Raising a lower bound with T1 and T2 operators, a few at a time: 8 electrons in 6 orbitals of cyclopentadienone

Cyclopentadienone (C₅H₄O, SMILES O=C1C=CC=C1, with its heavy atoms numbered from the left). It lies in the yz plane. Bond lengths in Å: O–C2 1.20; C3–C4 1.33. We keep 8 electrons in 6 localized RHF/6-31G orbitals, and freeze the other 34. Filled in the mean field: 1 = sp(O), 2 = πx(O–C2), 3 = py(O), 4 = πx(C3–C4). Empty: 5 = πx*(C3–C4), 6 = πx*(O–C2).

Let a_p and b_p remove an up and a down electron from orbital p, and E_pq = a_p†a_q + b_p†b_q. Then H = Σ h_pq E_pq + ½ Σ (pq|rs) (E_pq E_rs − δ_qr E_ps) is defined by these rounded integrals, with h_pq = h_qp and (pq|rs) = (qp|rs) = (rs|pq). Any others are set to zero. That can drop small repulsion integrals, apart from their mean field, which we add to h. With that and the rounding, this H is only a model of the active space. Energies are in millihartree.
h11 = −4467, h22 = −3700, h33 = −4086, h44 = −1990, h55 = −1679, h66 = −2990, h13 = 9, h24 = −66, h25 = 196, h26 = −677, h45 = −187, h46 = 132, h56 = 178
(11|11) = 882, (11|22) = 576, (11|33) = 717, (11|44) = 168, (11|55) = 172, (11|66) = 483, (22|22) = 559, (22|33) = 570, (22|44) = 211, (22|55) = 212, (22|66) = 517, (33|33) = 755, (33|44) = 187, (33|55) = 190, (33|66) = 488, (44|44) = 442, (44|55) = 456, (44|66) = 248, (55|55) = 496, (55|66) = 246, (66|66) = 557
(12|12) = 67, (13|13) = 106, (16|16) = 51, (23|23) = 26, (24|24) = 5, (25|25) = 9, (26|26) = 157, (36|36) = 14, (45|45) = 135, (46|46) = 12, (56|56) = 7
(11|25) = −52, (11|26) = 205, (11|45) = 27, (11|46) = −27, (11|56) = −31, (22|24) = 13, (22|25) = −42, (22|26) = 91, (22|45) = 31, (22|46) = −34, (22|56) = −17, (33|24) = 6, (33|25) = −48, (33|26) = 162, (33|45) = 31, (33|46) = −28, (33|56) = −25, (44|13) = −5, (44|24) = −5, (44|25) = 26, (44|26) = −40, (44|45) = 8, (44|46) = 30, (44|56) = 13, (55|13) = −5, (55|24) = −8, (55|25) = 29, (55|26) = −36, (55|45) = −9, (55|46) = 33, (55|56) = 13, (66|24) = 22, (66|25) = −31, (66|26) = −6, (66|45) = 40, (66|46) = −40, (66|56) = −5
(12|14) = −3, (12|15) = −9, (12|16) = 55, (13|45) = −3, (14|16) = −3, (15|16) = −8, (23|35) = −3, (23|36) = 17, (24|25) = −2, (24|26) = −13, (24|45) = 17, (24|46) = −5, (24|56) = 2, (25|26) = −20, (25|45) = −9, (25|46) = 6, (25|56) = 2, (26|45) = −4, (26|46) = 6, (26|56) = −19, (35|36) = −2, (45|56) = 20, (46|56) = 3

E₀ is the lowest energy of this finite-basis H for 8 electrons with total spin 0. ⟨H⟩ is linear in the moments γ_pq = ⟨E_pq⟩ and Γ(pq|rs) = ⟨E_pq E_rs⟩ − δ_qr γ_ps, the spin-free one- and two-electron reduced density matrices (RDMs). As H is real, we can take the state to be real, with γ_pq = γ_qp and Γ(pq|rs) = Γ(rs|pq) = Γ(qp|sr). Minimizing ⟨H⟩ over all values of the moments that meet a chosen set of necessary conditions is a semidefinite program, and gives a lower bound (the variational 2-RDM method, or bootstrap).

Our operators are the excitations E_pq, the triplet excitations M_pq = √6 b_p†a_q, the singlet pairs S_pq = b_q a_p + b_p a_q, the triplet pairs T_pq = √6 a_q a_p, the hole pairs S† and T†, and c_p = √2 a_p and c†. The square roots only clear fractions. Averaging a state over all directions of its spin leaves γ and Γ unchanged, so we always do so, for trial states too. Then γ and Γ determine the averages of our operators' products, through ⟨a_p†a_q⟩ = γ_pq/2, ⟨a_p†b_r†b_s a_q⟩ = [2Γ(pq|rs) + Γ(ps|rq)]/6 and ⟨a_p†a_r†a_s a_q⟩ = [Γ(pq|rs) − Γ(ps|rq)]/6, and the same with a and b exchanged.

The N-representability conditions that we impose are:
- Sum rules, two for the number of electrons and one for the total spin: Σ γ_pp = 8, Σ_r Γ(pq|rr) = 7γ_pq and Σ_r Γ(pr|rq) = −2γ_pq.
- The square O†O has ⟨O†O⟩ ≥ 0 for every real combination O of the operators in a chosen basis, so that their moment matrix ⟨A†B⟩ is positive semidefinite. It has a block for each type of operator, and the constant 1 counts as type E. Complete blocks give the P (S, T), Q (S†, T†) and G (E, M) conditions.

For a cubic operator O, the three-body terms cancel in the anticommutator {O†, O} = O†O + OO†, which we take as its square. So ⟨{O†, O}⟩ ≥ 0 is one more condition on the same moments (Erdahl). Cubic operators in the basis get blocks of their own, with entries ⟨{A†, B}⟩. The blocks Ec and Ma hold the products E_pq c_r (spin 1/2) and M_pq a_r (spin 3/2), and if complete they give the T2 condition. Sc and Ta hold S_pq c_r (spin 1/2) and T_pq a_r (spin 3/2), and give T1. Not all are independent, as S_pq c_r + S_qr c_p + S_rp c_q = 0.

This H is small enough to diagonalize, so we do that first. To make a trial state, we take the main kets of the exact lowest state, and optimize and round their amplitudes. This trial state, which we don't normalize, gives an upper bound. In its kets, pq creates the singlet pair a_p†b_q† + a_q†b_p†, and pp creates a_p†b_p†.
ψ = 1000|11 22 33 44⟩ − 193|11 22 33 55⟩ − 180|11 33 44 66⟩ + 36|11 33 44 56⟩ − 34|11 26 33 44⟩ + 34|11 33 55 66⟩ − 24|22 33 44 66⟩ − 23|11 24 33 55⟩ − 18|11 25 33 46⟩ + 16|11 22 33 56⟩ − 11|11 22 33 45⟩ + 11|11 22 33 46⟩ − 10|11 33 44 55⟩ − 9|11 22 44 66⟩ + 7|11 26 33 55⟩ − 6|11 22 33 66⟩ − 6|11 33 46 55⟩ + 5|11 25 33 44⟩ + 5|11 25 33 66⟩ − 5|11 26 33 45⟩ + 4|22 33 44 56⟩ + 4|22 33 55 66⟩ + 3|11 33 45 66⟩ + 2|11 22 44 56⟩ + 2|11 24 33 66⟩
Its energy is U ≈ −16598.203, and its correlation energy, counted from its first ket, is 58. The orbitals hold 2.00, 1.93, 2.00, 1.93, 0.08 and 0.07 electrons, each rounded separately. By the gap we mean U minus the lower bound, and by a gain or loss a rise or fall of the lower bound. We also use E₀ to judge our progress and decide when to stop.

We start with every linear and quadratic operator in the basis. The bound is then −16598.852.

At each step we look for single operators or small groups that would rule out the current minimizer, and shortlist them, mainly by cheap estimates that use ψ. We try each candidate by solving again, and keep the one that raises the bound most per operator. Those that we show or work through are picked afterwards: the winner, and a sample that favours large gains and violations. Choices are made before rounding, and ties or very near ties are broken arbitrarily. Gains, losses and computed bounds follow from the rounded gaps, so a very small gain or loss shows as zero. Moments, matrix entries, weights and other diagnostics are each rounded from unrounded values, so they can disagree in the last digits, or show as zero when small. Numbers are computed in floating point unless they are called proved. Proved bounds are rounded outwards, and the windows between them come from the printed numbers, as do percentages. By the minimizer we mean the optimal moments, taken near their analytic centre if they aren't unique.

The dual solution is a certificate: it writes ⟨H⟩ as the bound plus nonnegative terms, such as weighted squares. A term's slack is its value in ψ, so the slacks add up to the gap and show where the bound, or ψ, falls short. In a tight certificate, an operator's square can therefore have a large weight only if the operator nearly annihilates ψ. A certificate's split into squares isn't unique, so squares that we quote in different places can come from different splits. If a square averages to −v at the minimizer, forcing it up to zero should raise the bound by about kv²/2, where k is its stiffness. A new operator often gains more than that, since it allows other squares too. One extra solve gives the stiffness of every square: 1/k = gᵀ(∇²Φ)⁻¹g, where g is the gradient of that average with respect to the independent moments, and Φ = −μ Σ log det is the interior-point solver's barrier, summed over the blocks and scalar inequalities, at the central path's point with μ = gap/200.

Step 1. The gap is 0.649. We try 12 candidates, and show 7.
Slack in each block or other part of the certificate, leaving out any that rounds to zero: E 0.23, M 0.21, S 0.10, S† 0.09, T† 0.02.
Terms with most slack, taking at most one from each block: the square of M45 + 0.68 M26 − 0.4 M44 + 0.39 M66 + … with weight 39 has 0.11; the square of E55 + 0.96 E44 − 0.41 E45 − 1.89 + … with weight 245 has 0.10.
add | lowest eigenvector of the enlarged matrix | eigenvalue −v | eigenvector's square in ψ | k | kv²/2 | gain
M42a4, M54a6 | M42a4 + 0.1 M54a6 | −0.0040 | 0.0033 | 6700 | 0.054 | 0.059
M42a4, M54a6, M62a6 | 0.8 M42a4 − 0.6 M62a6 + 0.2 M54a6 | −0.0078 | 0.0072 | 2300 | 0.070 | 0.078
M42a4, M54a6, M64a5 | 0.8 M42a4 + 0.6 M64a5 + 0.2 M54a6 | −0.0071 | 0.0065 | 3600 | 0.091 | 0.113
S22c4, S46c5, S55c2 | S46c5 − 0.1 S55c2 + 0.013 S22c4 | −0.0064 | 0.0040 | 4700 | 0.10 | 0.098
S25c4, S44c6 | S25c4 − 0.1 S44c6 | −0.0044 | 0.0033 | 5100 | 0.049 | 0.063
S25c4, S44c6, S55c4 | 0.9 S25c4 + 0.4 S55c4 − 0.1 S44c6 | −0.0067 | 0.0021 | 2700 | 0.061 | 0.104
S46c5, S55c2 | S46c5 − 0.1 S55c2 | −0.0051 | 0.0058 | 4300 | 0.056 | 0.059
We keep M42a4, M54a6 and M64a5.

Step 2. The gap is 0.536. We try 31 candidates, and show 6.
The minimizer has Γ(55|66) = 0.014 (0.009 in ψ). For A = M42a4, B = M55a6 and C = M54a6,
⟨{A†, A}⟩ = 3γ44 − Γ(22|44) − 2Γ(24|42) − 3Γ(44|44) = 0.0038
⟨{A†, B}⟩ = 0, ⟨{B†, B}⟩ = 3γ55 − 3Γ(55|55) − Γ(55|66) − 2Γ(56|65) = 0.0035
⟨{A†, C}⟩ = Γ(24|56) + 2Γ(26|54) = −0.0353, ⟨{B†, C}⟩ = −3Γ(45|55) + Γ(45|66) − Γ(46|65) = −0.0297, ⟨{C†, C}⟩ = 3γ55 − 2Γ(44|55) + Γ(44|66) − Γ(45|54) − Γ(46|64) − 2Γ(55|66) − Γ(56|65) = 0.387
So O = A + 0.9B + 0.2C has ⟨{O†, O}⟩ = −0.0027, against 0.0053 in ψ.
Adding M55a6 would give the enlarged matrix the lowest eigenvalue −0.0023, whose eigenvector's square has stiffness 23000, which suggests a gain of 0.061. It gains 0.089.
Other candidates:
add | eigenvector | −v | in ψ | k | kv²/2 | gain
M22a6, M42a5 | 0.8 M42a4 + 0.6 M22a6 + 0.2 M64a5 − 0.1 M42a5 + … | −0.0033 | 0.0020 | 12000 | 0.065 | 0.087
M25a6, M62a6, M65a6 | 0.7 M62a6 + 0.6 M65a6 − 0.3 M42a4 − 0.2 M64a5 + … | −0.0078 | 0.0019 | 3200 | 0.10 | 0.143
M42a5 | 0.9 M42a4 + 0.4 M64a5 + 0.1 M54a6 − 0.07 M42a5 | −0.0020 | 0.0027 | 34000 | 0.068 | 0.062
S25c4, S44c6 | S25c4 − 0.1 S44c6 | −0.0012 | 0.0021 | 6800 | 0.005 | 0.007
S25c4, S44c6, S55c4 | 0.9 S25c4 + 0.5 S55c4 − 0.1 S44c6 | −0.0046 | 0.0014 | 2700 | 0.029 | 0.044
We keep M55a6, which takes two electrons from πx*(C3–C4) and πx*(O–C2) and puts one into πx*(C3–C4).

Step 3. The gap is 0.447. We try 27 candidates, and show 8.
Terms with most slack: the square of M42a4 + 0.7 M55a6 + 0.34 M64a5 + 0.15 M54a6 with weight 38 has 0.10; the square of M26 + 0.6 M22 + 0.38 M66 + 0.3 M45 + … with weight 69 has 0.06; the square of E55 + 0.97 E44 + 0.22 E46 − 1.7 + … with weight 198 has 0.05.
The minimizer has Γ(55|66) = 0.0114 (0.0087 in ψ) and Γ(56|56) = 0.011 (0.005 in ψ; coefficient 7 in ⟨H⟩, counting every term with this moment). For A = M64a5, B = M62a5, C = M54a6 and D = M25a6,
⟨{A†, A}⟩ = 3γ66 + Γ(44|55) − 2Γ(44|66) − Γ(45|54) − Γ(46|64) − 2Γ(55|66) − Γ(56|65) = 0.00445
⟨{A†, B}⟩ = Γ(24|55) − 2Γ(24|66) − Γ(25|54) − Γ(26|64) = 0.0305, ⟨{B†, B}⟩ = 3γ66 + Γ(22|55) − 2Γ(22|66) − Γ(25|52) − Γ(26|62) − 2Γ(55|66) − Γ(56|65) = 0.387
⟨{A†, C}⟩ = −3Γ(56|56) = −0.0319, ⟨{B†, C}⟩ = 0, ⟨{C†, C}⟩ = 3γ55 − 2Γ(44|55) + Γ(44|66) − Γ(45|54) − Γ(46|64) − 2Γ(55|66) − Γ(56|65) = 0.395
⟨{A†, D}⟩ = 3Γ(26|46) = −0.020, ⟨{B†, D}⟩ = 3Γ(26|26) = −1.04, ⟨{C†, D}⟩ = −3Γ(25|45) = −0.13, ⟨{D†, D}⟩ = 3γ22 − 2Γ(22|55) − 2Γ(22|66) − Γ(25|52) − Γ(26|62) + Γ(55|66) − Γ(56|65) = 5.57
So O = A − 0.13B + 0.1C − 0.02D has ⟨{O†, O}⟩ = −0.0012, against 0.0020 in ψ.
Adding M25a6 and M62a5 would give eigenvalue −0.0020 and stiffness 31000, so we expect 0.062. They gain 0.068, and separately they gain 0.000 and 0.023.
Other candidates:
add | eigenvector | −v | in ψ | k | kv²/2 | gain
M22a4, M62a5 | 0.6 M64a5 + 0.6 M42a4 + 0.4 M22a4 + 0.2 M55a6 + … | −0.0031 | 0.0015 | 10000 | 0.048 | 0.084
M24a6 | 0.9 M42a4 + 0.5 M55a6 + 0.2 M64a5 − 0.04 M24a6 + … | −0.00065 | 0.0010 | 110000 | 0.023 | 0.030
M25a6, M62a5, M62a6, M65a6 | 0.7 M62a6 + 0.6 M65a6 − 0.3 M64a5 − 0.2 M42a4 + … | −0.0066 | 0.0010 | 3600 | 0.078 | 0.195
M25a6, M62a6, M65a6 | 0.7 M62a6 + 0.7 M65a6 − 0.2 M42a4 − 0.1 M54a6 + … | −0.0056 | 0.0012 | 3700 | 0.058 | 0.094
M42a6 | 0.8 M42a4 + 0.5 M55a6 + 0.3 M64a5 + 0.2 M42a6 + … | −0.00036 | 0.0014 | 43000 | 0.003 | 0.008
M45a6 | 0.8 M42a4 + 0.6 M55a6 + 0.3 M64a5 + 0.009 M45a6 + … | −0.00017 | 0.0019 | 250000 | 0.004 | 0.007
S25c4, S44c6, S55c4, S66c4 | 0.7 S25c4 + 0.7 S55c4 − 0.1 S44c6 − 0.05 S66c4 | −0.0048 | 0.0014 | 3500 | 0.040 | 0.045
We keep M25a6, M62a5, M62a6 and M65a6. To see why M62a6 and M25a6 go together, note that (M62a6)†|11 33 44 56⟩ = −(M25a6)†|11 22 33 44⟩. These kets have amplitudes 36 and 1000 in ψ, so they cancel in the adjoint of M62a6 + 0.036 M25a6. Its square averages to 0.0063 in ψ, against 0.013 for M62a6 alone. The new certificate has M25a6 in the square of M62a6 − 0.76 M42a4 − 0.62 M64a5 + 0.08 M25a6 + …, with weight 18, and its cross terms with M25a6 supply −9.1 of the coefficient −40 of Γ(25|26) in ⟨H⟩.

Step 4. The gap is 0.252. We try 29 candidates, and show 6.
Terms with most slack: the square of M64a5 + 0.66 M42a4 − 0.55 M62a6 + 0.49 M55a6 + … with weight 27 has 0.05; the square of E55 + 0.97 E44 + 0.3 E25 − 0.99 + … with weight 112 has 0.05; the square of M45 + 0.92 M26 + 0.4 M22 + 0.31 M46 + … with weight 29 has 0.030.
The minimizer has γ25 = 0.0092 (0.0062 in ψ; coefficient 392 in ⟨H⟩). For A = S25c4, B = S55c4 and C = S44c6,
⟨{A†, A}⟩ = 4 − 2γ22 − 2γ44 − 2γ55 + Γ(22|44) + 2Γ(22|55) + 2Γ(25|52) + Γ(44|55) = 0.0059
⟨{A†, B}⟩ = −4γ25 + 2Γ(25|44) + 4Γ(25|55) = −0.0008, ⟨{B†, B}⟩ = 8 − 4γ44 − 8γ55 + 4Γ(44|55) + 4Γ(55|55) = 0.0060
⟨{A†, C}⟩ = −2Γ(24|56) − 2Γ(26|54) = 0.0488, ⟨{B†, C}⟩ = −4Γ(45|65) = 0.033, ⟨{C†, C}⟩ = 8 − 8γ44 − 4γ66 + 4Γ(44|44) + 4Γ(44|66) = 0.54
So O = A + 0.7B − 0.14C has ⟨{O†, O}⟩ = −0.0018, against 0.0018 in ψ.
Adding S25c4, S44c6 and S55c4 would give eigenvalue −0.0013 and stiffness 3200, so we expect 0.003. They gain 0.003, though none of them helps alone.
Other candidates:
add | eigenvector | −v | in ψ | k | kv²/2 | gain
M24a5 | 0.5 M64a5 − 0.5 M62a6 + 0.5 M42a4 + 0.4 M24a5 + … | −0.0014 | 0.00085 | 30000 | 0.029 | 0.054
M24a6 | 0.7 M62a6 − 0.6 M65a6 − 0.4 M42a4 + 0.09 M24a6 + … | −0.0024 | 0.00019 | 9600 | 0.028 | 0.032
M44a5 | 0.6 M42a4 − 0.6 M44a5 − 0.4 M62a6 + 0.3 M64a5 + … | −0.0025 | 0.00045 | 11000 | 0.034 | 0.052
M52a6 | 0.7 M42a4 − 0.5 M65a6 − 0.4 M52a6 + 0.3 M62a6 + … | −0.0010 | 0.00084 | 17000 | 0.009 | 0.021
M64a6 | 0.7 M62a6 − 0.6 M65a6 − 0.3 M64a6 − 0.2 M64a5 + … | −0.00061 | 0.00093 | 11000 | 0.002 | 0.004
We keep M24a5, which takes two electrons from πx(C3–C4) and πx*(C3–C4) and puts one into πx(O–C2). Since M24a5 puts an electron into the nearly full πx(O–C2), and its adjoint puts an electron into the nearly full πx(C3–C4), both nearly annihilate ψ, and its square averages to only 0.010 there. The new certificate has M24a5 in the square of M64a5 + 0.6 M42a4 − 0.37 M62a6 + 0.29 M24a5 + …, with weight 45, and its cross terms with M24a5 supply −52 of the coefficient −80 of Γ(26|44) in ⟨H⟩.

Step 5. The gap is 0.198. We try 28 candidates, and show 9.
The minimizer has Γ(55|66) = 0.0106 (0.0087 in ψ). For A = M64a5, B = M62a6, C = M62a5 and D = M45a6,
⟨{A†, A}⟩ = 3γ66 + Γ(44|55) − 2Γ(44|66) − Γ(45|54) − Γ(46|64) − 2Γ(55|66) − Γ(56|65) = 0.004493
⟨{A†, B}⟩ = Γ(24|65) − Γ(25|64) = −0.004310, ⟨{B†, B}⟩ = 3γ66 − Γ(22|66) − 2Γ(26|62) − 3Γ(66|66) = 0.01327
⟨{A†, C}⟩ = Γ(24|55) − 2Γ(24|66) − Γ(25|54) − Γ(26|64) = 0.02833, ⟨{B†, C}⟩ = Γ(22|56) − Γ(25|62) − 3Γ(56|66) = 0.01506, ⟨{C†, C}⟩ = 3γ66 + Γ(22|55) − 2Γ(22|66) − Γ(25|52) − Γ(26|62) − 2Γ(55|66) − Γ(56|65) = 0.3863
⟨{A†, D}⟩ = 3Γ(46|46) = −0.0762, ⟨{B†, D}⟩ = −2Γ(25|46) − Γ(26|45) = 0.1120, ⟨{C†, D}⟩ = 3Γ(26|46) = −0.017, ⟨{D†, D}⟩ = 3γ44 − 2Γ(44|55) − 2Γ(44|66) − Γ(45|54) − Γ(46|64) + Γ(55|66) − Γ(56|65) = 5.57
So O = A + 0.4B − 0.09C + 0.006D has ⟨{O†, O}⟩ = −0.000044, against 0.00066 in ψ.
Adding M45a6 would give eigenvalue −0.00018 and stiffness 210000, so we expect 0.003. It gains 0.007.
Other candidates:
add | eigenvector | −v | in ψ | k | kv²/2 | gain
M22a4 | 0.6 M22a4 − 0.4 M24a5 + 0.4 M65a6 + 0.4 M55a6 + … | −0.0018 | 0.00019 | 11000 | 0.018 | 0.031
M22a5 | 0.6 M42a4 + 0.6 M22a5 − 0.4 M62a6 + 0.3 M64a5 + … | −0.0016 | 0.00032 | 8700 | 0.011 | 0.019
M24a6 | 0.6 M62a6 − 0.5 M65a6 − 0.4 M42a4 + 0.09 M24a6 + … | −0.0017 | 0.00011 | 14000 | 0.020 | 0.026
M33a4 | 0.9 M64a5 + 0.3 M33a4 + 0.2 M62a6 + 0.1 M24a5 + … | −0.00012 | 0.00019 | 210000 | 0.002 | 0.003
M44a5 | 0.6 M42a4 − 0.5 M44a5 − 0.4 M62a6 + 0.3 M64a5 + … | −0.0018 | 0.00028 | 11000 | 0.018 | 0.031
M52a4 | 0.8 M42a4 − 0.4 M65a6 − 0.3 M62a6 − 0.013 M52a4 + … | −0.00049 | 0.00020 | 67000 | 0.008 | 0.012
M54a5 | 0.6 M64a5 + 0.5 M55a6 + 0.4 M42a4 + 0.3 M54a5 + … | −0.00049 | 0.00076 | 31000 | 0.004 | 0.010
M62a4 | 0.5 M65a6 − 0.5 M62a6 − 0.5 M24a5 + 0.03 M62a4 + … | −0.0013 | 0.00017 | 21000 | 0.018 | 0.025
We keep M22a4, which takes two electrons from πx(O–C2) and πx(C3–C4) and puts one into πx(O–C2).

Step 6. The gap is 0.167. We try 28 candidates, and show 9.
Terms with most slack: the square of E55 + 0.95 E44 − 0.9 E45 − 1.44 + … with weight 89 has 0.030; the square of M64a5 − 0.83 M62a6 + 0.59 M42a4 − 0.46 M65a6 + … with weight 27 has 0.023.
The minimizer has Γ(24|45) = −0.0044 (−0.0056 in ψ; coefficient 34 in ⟨H⟩). For A = M42a4, B = M44a5 and C = M54a6,
⟨{A†, A}⟩ = 3γ44 − Γ(22|44) − 2Γ(24|42) − 3Γ(44|44) = 0.00363
⟨{A†, B}⟩ = 2Γ(24|45) + Γ(25|44) = 0.00239, ⟨{B†, B}⟩ = 3γ44 − 3Γ(44|44) − Γ(44|55) − 2Γ(45|54) = 0.0074
⟨{A†, C}⟩ = Γ(24|56) + 2Γ(26|54) = −0.0272, ⟨{B†, C}⟩ = −3Γ(45|65) = 0.0208, ⟨{C†, C}⟩ = 3γ55 − 2Γ(44|55) + Γ(44|66) − Γ(45|54) − Γ(46|64) − 2Γ(55|66) − Γ(56|65) = 0.398
So O = A − 0.6B + 0.1C has ⟨{O†, O}⟩ = −0.00053, against 0.00024 in ψ.
Adding M44a5 would give eigenvalue −0.0013 and stiffness 17000, so we expect 0.014. It gains 0.025.
Other candidates:
add | eigenvector | −v | in ψ | k | kv²/2 | gain
M22a5 | 0.6 M42a4 + 0.5 M22a5 + 0.5 M64a5 − 0.2 M65a6 + … | −0.00092 | 0.00019 | 16000 | 0.007 | 0.014
M22a6 | 0.7 M64a5 − 0.4 M65a6 − 0.4 M22a6 + 0.3 M42a4 + … | −0.00022 | 0.00010 | 130000 | 0.003 | 0.009
M22a6, M24a6, M44a5 | 0.7 M44a5 − 0.6 M64a5 − 0.3 M22a6 + 0.2 M65a6 + … | −0.0023 | 0.00024 | 12000 | 0.032 | 0.062
M24a6, M44a5 | 0.7 M44a5 − 0.6 M64a5 − 0.3 M42a4 + 0.3 M65a6 + … | −0.0020 | 0.00031 | 12000 | 0.024 | 0.037
M33a5 | 0.6 M64a5 + 0.5 M33a5 + 0.4 M42a4 − 0.2 M62a6 + … | −0.00029 | 0.00021 | 110000 | 0.005 | 0.009
M42a5 | 0.7 M42a4 + 0.4 M64a5 + 0.3 M22a4 − 0.07 M42a5 + … | −0.00042 | 0.00028 | 77000 | 0.007 | 0.012
M52a5 | 0.7 M62a6 + 0.4 M64a5 − 0.3 M52a5 − 0.3 M42a4 + … | −0.00013 | 0.00034 | 140000 | 0.001 | 0.004
M52a6 | 0.8 M62a6 + 0.4 M65a6 + 0.3 M64a5 − 0.2 M52a6 + … | −0.00029 | 0.00038 | 84000 | 0.004 | 0.009
We keep M44a5, which takes two electrons from πx(C3–C4) and πx*(C3–C4) and puts one into πx(C3–C4). The new certificate has M44a5 in the square of M64a5 − 0.62 M62a6 + 0.37 M42a4 − 0.23 M44a5 + …, with weight 44, and its cross terms with M44a5 supply all of the coefficient 60 of Γ(44|46) in ⟨H⟩.

Step 7. The gap is 0.142. We try 27 candidates, and show 8.
Slack by part: E 0.047, M 0.035, S 0.007, S† 0.021, T† 0.002, Ma 0.030.
The minimizer has Γ(44|66) = 0.1336 (0.1329 in ψ) and Γ(55|66) = 0.00899 (0.00865 in ψ). For A = M64a5, B = M62a6, C = M44a6 and D = M62a5,
⟨{A†, A}⟩ = 3γ66 + Γ(44|55) − 2Γ(44|66) − Γ(45|54) − Γ(46|64) − 2Γ(55|66) − Γ(56|65) = 0.00436
⟨{A†, B}⟩ = Γ(24|65) − Γ(25|64) = −0.00412, ⟨{B†, B}⟩ = 3γ66 − Γ(22|66) − 2Γ(26|62) − 3Γ(66|66) = 0.01425
⟨{A†, C}⟩ = −3Γ(46|56) = −0.00166, ⟨{B†, C}⟩ = −2Γ(24|46) − Γ(26|44) = 0.00122, ⟨{C†, C}⟩ = 3γ44 − 3Γ(44|44) − Γ(44|66) − 2Γ(46|64) = 0.0037
⟨{A†, D}⟩ = Γ(24|55) − 2Γ(24|66) − Γ(25|54) − Γ(26|64) = 0.02868, ⟨{B†, D}⟩ = Γ(22|56) − Γ(25|62) − 3Γ(56|66) = 0.0163, ⟨{C†, D}⟩ = 0, ⟨{D†, D}⟩ = 3γ66 + Γ(22|55) − 2Γ(22|66) − Γ(25|52) − Γ(26|62) − 2Γ(55|66) − Γ(56|65) = 0.391
So O = A + 0.4B + 0.3C − 0.09D has ⟨{O†, O}⟩ = −0.00020, against 0.00017 in ψ.
Adding M44a6 would give eigenvalue −0.00076 and stiffness 70000, so we expect 0.020. It gains 0.024.
Other candidates:
add | eigenvector | −v | in ψ | k | kv²/2 | gain
M22a6, M24a6 | 0.6 M22a6 − 0.5 M44a5 − 0.4 M42a4 + 0.3 M62a6 + … | −0.0014 | 0.00026 | 23000 | 0.023 | 0.037
M22a6, M24a6, M42a5 | 0.8 M22a6 + 0.3 M62a6 − 0.2 M55a6 − 0.2 M65a6 + … | −0.0017 | 0.00012 | 27000 | 0.039 | 0.058
M24a6 | 0.7 M64a5 − 0.5 M44a5 + 0.3 M22a4 + 0.1 M24a6 + … | −0.00082 | 0.00018 | 29000 | 0.010 | 0.012
M33a6 | 0.6 M62a6 − 0.5 M33a6 − 0.4 M55a6 − 0.3 M42a4 + … | −0.00025 | 0.00028 | 130000 | 0.004 | 0.008
M45a6 | 0.6 M62a6 − 0.6 M64a5 − 0.3 M42a4 − 0.005 M45a6 + … | −0.000062 | 0.00024 | 1000000 | 0.002 | 0.003
M62a4 | 0.5 M24a5 + 0.5 M22a4 + 0.5 M64a5 − 0.04 M62a4 + … | −0.00040 | 0.00014 | 32000 | 0.003 | 0.004
M64a6 | 0.7 M62a6 − 0.4 M42a4 − 0.3 M55a6 + 0.1 M64a6 + … | −0.00013 | 0.00025 | 560000 | 0.005 | 0.006
We keep M44a6, which takes two electrons from πx(C3–C4) and πx*(O–C2) and puts one into πx(C3–C4). The new certificate has M44a6 in the square of M64a5 + 0.88 M44a6 + 0.51 M22a4 − 0.15 M44a5 − 0.12 M65a6 + …, with weight 25, and its cross terms with M44a6 supply 12 of the coefficient 26 of Γ(44|56) in ⟨H⟩.

Step 8. The gap is 0.118. We try 26 candidates, and show 8.
Terms with most slack: the square of E45 − 0.86 E55 − 0.82 E44 + 1.23 + … with weight 71 has 0.022; the square of M62a6 − 0.45 M42a4 − 0.44 M64a5 + 0.29 M65a6 + … with weight 33 has 0.016.
add | eigenvector | −v | in ψ | k | kv²/2 | gain
M22a5, M24a6, M52a4 | 0.6 M44a5 − 0.5 M22a5 + 0.3 M42a4 − 0.3 M64a5 + … | −0.0017 | 0.00010 | 13000 | 0.019 | 0.032
M24a6 | 0.6 M44a6 + 0.5 M44a5 − 0.5 M64a5 − 0.2 M24a6 + … | −0.0010 | 0.00020 | 21000 | 0.011 | 0.015
M24a6, M45a6, M54a5 | 0.6 M54a5 − 0.4 M44a6 + 0.4 M22a4 − 0.3 M44a5 + … | −0.0016 | 0.00019 | 14000 | 0.018 | 0.033
M42a6 | 0.6 M44a6 − 0.4 M24a5 + 0.3 M22a4 − 0.2 M42a6 + … | −0.00026 | 0.00021 | 120000 | 0.004 | 0.005
M45a6 | 0.6 M62a6 − 0.4 M64a5 + 0.4 M44a6 − 0.005 M45a6 + … | −0.000068 | 0.00024 | 740000 | 0.002 | 0.003
M52a4 | 0.7 M44a6 − 0.5 M44a5 − 0.4 M24a5 + 0.018 M52a4 + … | −0.00043 | 0.000084 | 79000 | 0.007 | 0.009
M54a5 | 0.6 M62a6 − 0.5 M55a6 − 0.3 M22a4 − 0.2 M54a5 + … | −0.00018 | 0.00024 | 280000 | 0.005 | 0.006
M64a6 | 0.8 M62a6 − 0.3 M55a6 + 0.3 M44a6 + 0.1 M64a6 + … | −0.00013 | 0.00020 | 400000 | 0.003 | 0.005
We keep M24a6, which takes two electrons from πx(C3–C4) and πx*(O–C2) and puts one into πx(O–C2). The new certificate has M24a6 in the square of M44a6 + 0.94 M44a5 − 0.92 M64a5 − 0.27 M24a6 + …, with weight 9.1.

Step 9. The gap is 0.103. We try 25 candidates, and show 6.
add | eigenvector | −v | in ψ | k | kv²/2 | gain
M22a5 | 0.6 M44a6 − 0.4 M62a6 − 0.4 M22a5 + 0.4 M55a6 + … | −0.000079 | 0.00017 | 580000 | 0.002 | 0.003
M22a5, M52a4 | 0.7 M22a5 − 0.6 M44a5 + 0.3 M22a4 + 0.2 M62a6 + … | −0.00075 | 0.000037 | 43000 | 0.012 | 0.017
M22a6, M42a5 | 0.8 M22a6 + 0.3 M22a4 − 0.3 M55a6 − 0.3 M44a6 + … | −0.0010 | 0.00008 | 29000 | 0.015 | 0.021
M42a6 | 0.6 M22a4 − 0.5 M44a5 − 0.4 M55a6 − 0.2 M42a6 + … | −0.00043 | 0.000084 | 180000 | 0.017 | 0.013
M45a6 | 0.6 M44a6 + 0.4 M44a5 + 0.4 M62a6 − 0.009 M45a6 + … | −0.00018 | 0.00010 | 290000 | 0.005 | 0.005
M45a6, M54a5 | 0.7 M54a5 + 0.4 M22a4 − 0.3 M65a6 + 0.2 M54a6 + … | −0.00091 | 0.00012 | 28000 | 0.012 | 0.018
We keep M42a6, which takes two electrons from πx(O–C2) and πx*(O–C2) and puts one into πx(C3–C4). Since M42a6 takes an electron from the nearly empty πx*(O–C2), and its adjoint puts an electron into the nearly full πx(O–C2), both nearly annihilate ψ, and its square averages to only 0.010 there. The new certificate has M42a6 in the square of M44a5 + 0.94 M55a6 − 0.9 M62a6 + 0.41 M42a6 + …, with weight 11, and its cross terms with M42a6 supply −8.7 of the coefficient −16 of Γ(24|55) in ⟨H⟩.

Step 10. The gap is 0.090. We try 23 candidates, and show 8.
add | eigenvector | −v | in ψ | k | kv²/2 | gain
M22a6 | 0.6 M22a6 − 0.5 M44a5 − 0.3 M44a6 + 0.3 M62a6 + … | −0.00032 | 0.000051 | 120000 | 0.006 | 0.009
M22a6, M42a5 | 0.8 M22a6 + 0.3 M22a4 − 0.3 M44a6 − 0.3 M55a6 + … | −0.00079 | 0.000061 | 27000 | 0.008 | 0.016
M33a5 | 0.6 M44a5 + 0.5 M33a5 + 0.5 M55a6 − 0.2 M62a6 + … | −0.00016 | 0.000033 | 360000 | 0.005 | 0.009
M33a6 | 0.6 M44a6 + 0.4 M33a6 + 0.4 M44a5 + 0.4 M55a6 + … | −0.00016 | 0.000025 | 490000 | 0.006 | 0.009
M42a5 | 0.6 M22a4 + 0.3 M42a4 − 0.3 M55a6 − 0.09 M42a5 + … | −0.00025 | 0.000060 | 66000 | 0.002 | 0.003
M45a6, M54a5 | 0.7 M54a5 + 0.4 M22a4 − 0.3 M44a6 + 0.3 M55a6 + … | −0.00082 | 0.000063 | 23000 | 0.008 | 0.017
M54a5 | 0.6 M44a6 + 0.4 M65a6 − 0.4 M22a4 − 0.2 M54a5 + … | −0.00040 | 0.00012 | 95000 | 0.008 | 0.009
M64a6 | 0.6 M44a6 − 0.4 M22a4 + 0.4 M65a6 + 0.2 M64a6 + … | −0.00037 | 0.000094 | 100000 | 0.007 | 0.009
We keep M22a6, which takes two electrons from πx(O–C2) and πx*(O–C2) and puts one into πx(O–C2).

Step 11. The gap is 0.081. We try 22 candidates, and show 6.
add | eigenvector | −v | in ψ | k | kv²/2 | gain
M33a4 | 0.7 M44a5 + 0.4 M33a4 − 0.4 M22a6 − 0.3 M24a5 + … | −0.000062 | 0.000032 | 130000 | <0.001 | 0.001
M33a5 | 0.7 M44a5 + 0.5 M33a5 − 0.4 M22a6 + 0.2 M55a6 + … | −0.000094 | 0.000017 | 500000 | 0.002 | 0.004
M42a5 | 0.7 M22a6 + 0.5 M22a4 − 0.3 M55a6 − 0.1 M42a5 + … | −0.00043 | 0.000059 | 40000 | 0.004 | 0.007
M52a5 | 0.5 M52a5 − 0.5 M42a4 + 0.3 M22a4 − 0.3 M64a5 + … | −0.000088 | 0.000087 | 110000 | <0.001 | 0.002
M54a5 | 0.5 M44a6 + 0.5 M65a6 − 0.4 M55a6 − 0.2 M54a5 + … | −0.00033 | 0.00010 | 120000 | 0.007 | 0.009
M62a4 | 0.7 M22a4 + 0.5 M24a5 + 0.4 M44a5 − 0.04 M62a4 + … | −0.00040 | 0.000063 | 41000 | 0.003 | 0.005
We keep M54a5, which takes two electrons from πx(C3–C4) and πx*(C3–C4) and puts one into πx*(C3–C4). The new certificate has M54a5 in the square of M44a6 + 0.78 M62a6 + 0.7 M65a6 − 0.31 M54a5 + …, with weight 17.

Step 12. The gap is 0.072. We try 21 candidates, and show 6.
add | eigenvector | −v | in ψ | k | kv²/2 | gain
M11a4 | 0.7 M11a4 + 0.4 M44a6 + 0.3 M64a5 − 0.3 M24a5 + … | −0.000050 | 0.000019 | 340000 | <0.001 | 0.001
M42a5 | 0.8 M22a6 + 0.4 M22a4 − 0.4 M55a6 − 0.1 M42a5 + … | −0.00031 | 0.000040 | 58000 | 0.003 | 0.004
M42a5, M52a5, M52a6 | 0.5 M65a6 − 0.4 M22a6 + 0.4 M62a6 + 0.4 M55a6 + … | −0.00048 | 0.00016 | 37000 | 0.004 | 0.008
M45a6 | 0.8 M54a5 + 0.4 M22a4 − 0.3 M24a5 − 0.04 M45a6 + … | −0.00039 | 0.000024 | 66000 | 0.005 | 0.007
M52a5 | 0.5 M64a5 − 0.4 M22a4 + 0.4 M65a6 − 0.3 M52a5 + … | −0.000034 | 0.000043 | 470000 | <0.001 | 0.001
M62a4 | 0.7 M22a4 + 0.4 M24a5 + 0.3 M64a5 − 0.04 M62a4 + … | −0.00022 | 0.000041 | 56000 | 0.001 | 0.002
We keep M45a6, which takes two electrons from πx*(C3–C4) and πx*(O–C2) and puts one into πx(C3–C4).

Step 13. The gap is 0.065. We try 19 candidates, and show 10.
Slack by part: E 0.023, M 0.009, S 0.004, S† 0.017, T† 0.001, Ma 0.011.
add | eigenvector | −v | in ψ | k | kv²/2 | gain
M11a4 | 0.7 M11a4 + 0.5 M44a6 − 0.3 M24a5 − 0.3 M55a6 + … | −0.000020 | 0.000032 | 510000 | <0.001 | 0.000
M22a5 | 0.6 M22a5 + 0.5 M54a5 + 0.3 M22a6 + 0.3 M62a6 + … | −0.00012 | 0.000027 | 220000 | 0.002 | 0.002
M62a4 | 0.7 M24a5 + 0.5 M22a4 + 0.3 M22a6 − 0.05 M62a4 + … | −0.00021 | 0.000044 | 54000 | 0.001 | 0.003
M22a5, M52a4, M62a4 | 0.6 M24a5 + 0.5 M22a5 + 0.4 M22a4 − 0.4 M44a5 + … | −0.00041 | 0.000017 | 19000 | 0.002 | 0.009
M22a5, M52a5, M52a6 | 0.5 M22a5 − 0.5 M52a5 + 0.4 M62a6 − 0.3 M52a6 + … | −0.00035 | 0.000083 | 40000 | 0.002 | 0.005
M33a4 | 0.7 M54a5 − 0.5 M33a4 − 0.4 M44a5 + 0.2 M54a6 + … | −0.00013 | 0.000015 | 180000 | 0.002 | 0.002
M33a5 | 0.6 M33a5 − 0.6 M54a5 + 0.5 M44a5 + 0.2 M64a5 + … | −0.000094 | 0.000013 | 180000 | 0.001 | 0.002
M42a5 | 0.7 M22a6 + 0.5 M54a5 + 0.4 M22a4 − 0.1 M42a5 + … | −0.00017 | 0.000024 | 44000 | 0.001 | 0.001
M52a6 | 0.7 M62a6 + 0.5 M65a6 − 0.2 M52a6 + 0.2 M54a5 + … | −0.00014 | 0.000082 | 160000 | 0.002 | 0.003
M64a6 | 0.6 M64a6 − 0.4 M22a4 − 0.4 M54a5 + 0.3 M44a5 + … | −0.00019 | 0.000017 | 77000 | 0.001 | 0.003
We keep M62a4, which takes two electrons from πx(O–C2) and πx(C3–C4) and puts one into πx*(O–C2). Note that M24a5|11 33 44 56⟩ = M62a4|11 22 33 44⟩. These kets have amplitudes 36 and 1000 in ψ, so they cancel in M24a5 − 0.036 M62a4. Its square averages to 0.0033 in ψ, against 0.010 for M24a5 alone.

With 18 operators added, the bound is −16598.265 and the gap is 0.062. We stop here, because little is left to gain in this way.

To judge what completing one block would gain, we can add up kv²/2 over the negative eigenvectors that it would have at the last minimizer:
block | lowest eigenvalue | Σ kv²/2 | gain
Ec | −0.00077 | 0.085 | 0.048
Ma | −0.00040 | 0.012 | 0.017
Sc | −0.00055 | 0.030 | 0.027
Ta | 0 | 0 | 0.000
Completing every cubic block would leave a gap of 0.014.

To see which of the first 12 choices still matter, we take each out of the final basis in turn:
operators | gain when added | loss if removed now
M42a4, M54a6, M64a5 | 0.113 | 0.160
M55a6 | 0.089 | 0.007
M25a6, M62a5, M62a6, M65a6 | 0.195 | 0.146
M24a5 | 0.054 | 0.018
M22a4 | 0.031 | 0.009
M44a5 | 0.025 | 0.009
M44a6 | 0.024 | 0.009
M24a6 | 0.015 | 0.010
M42a6 | 0.013 | 0.007
M22a6 | 0.009 | 0.009
M54a5 | 0.009 | 0.009
M45a6 | 0.007 | 0.008

Call an orbital full if it holds over 1.5 electrons in ψ, empty if under 0.5, and otherwise half-full. This is what the bound loses when a whole class of operators is taken out of the basis, leaving aside the constant and any linear operators:
block | takes electrons from | puts them into | operators | loss
Ma | full, full | full | 2 | 0.016
Ma | empty, full | full | 6 | 0.104
Ma | empty, empty | full | 2 | 0.068
Ma | empty, full | empty | 5 | 0.247
Ma | empty, empty | empty | 2 | 0.015
Ma | full, full | empty | 1 | 0.003

A cheaper search takes the candidate with the highest score per operator at each step, without trying the others. Let −v be the lowest eigenvalue that the candidate's block would have at the minimizer, and s the average in ψ of that eigenvector's square. To offset the factors √6, we divide the violations in blocks Ma and Ta by 1.5 before comparing them. From the same start, each score picks up to 13 operators, and stops sooner if it finds no candidate that fits. These are its picks, and the gap after each:
By the violation v: S46c5 and S55c2 → 0.590; S25c4 and S44c6 → 0.447; S55c4 → 0.408; S66c4 → 0.351; S45c2 → 0.321; S56c2 → 0.274; S44c2 → 0.223; S25c6 → 0.213; S44c5 and S55c6 → 0.173; S24c6 → 0.150.
By the relative violation v/(v + s): M11a2 → 0.649; M11a5 → 0.649; S25c4 and S44c6 → 0.586; M33a4 → 0.586; M32a3 → 0.586; M33a5 → 0.585; S55c4 → 0.544; S46c5 → 0.442; S56c2 → 0.417; S56c4 → 0.383; M11a4 → 0.383; S26c5 → 0.371.
By their product v²/(v + s): S25c4, S44c6 and S55c4 → 0.545; S46c5 → 0.442; S66c4 → 0.380; S44c2 → 0.316; S45c2 → 0.266; S25c6, S55c2 and S56c2 → 0.213; S22c4, S44c5 and S55c6 → 0.159.
By the estimate kv²/2, capped at gap × v/(v + s): S46c5 and S55c2 → 0.590; S22c4 → 0.551; S26c4 → 0.490; S55c6 → 0.441; S45c2 → 0.419; S24c5 and S44c6 → 0.327; S55c4 → 0.298; S44c2 → 0.271; S66c4 → 0.234; S44c5 → 0.188; S66c5 → 0.145.
The search above left 0.103 after 13 operators.

The sum-of-squares certificate for the conditions that we chose, rounded to rational numbers and verified in exact arithmetic, proves E₀ ≥ −16598.265. These are some of its main squares:
weight | operator | slack
92 | S44† + 0.2 S55† − 0.12 S24† + 0.07 S22† + … | 0.005
83 | S22† + 0.36 S45† + 0.29 S24† + 0.18 S66† + … | 0.002
65 | E55 + 0.97 E44 − 0.46 E45 − 1.98 + … | 0.010
67 | M64a5 + 0.35 M42a4 − 0.21 M44a5 − 0.21 M62a6 + … | 0.004
33 | M24a5 + 0.64 M22a6 − 0.47 M44a6 − 0.39 M54a5 + … | 0.001
15 | M54a5 − 0.89 M44a6 + 0.63 M55a6 − 0.56 M62a6 + … | 0.002
The sum E44 + E55 counts the electrons in πx(C3–C4) and πx*(C3–C4) together, and that number fluctuates much less than its parts: its variance is 0.0048 in ψ, against 0.15 for E55 alone.

With the trial state, we have proved −16598.265 ≤ E₀ ≤ −16598.202, a window of 0.063, or 0.11% of ψ's correlation energy. Our earlier diagonalization gave E₀ ≈ −16598.217, so the lower bound is off by 0.048 and the upper by 0.015.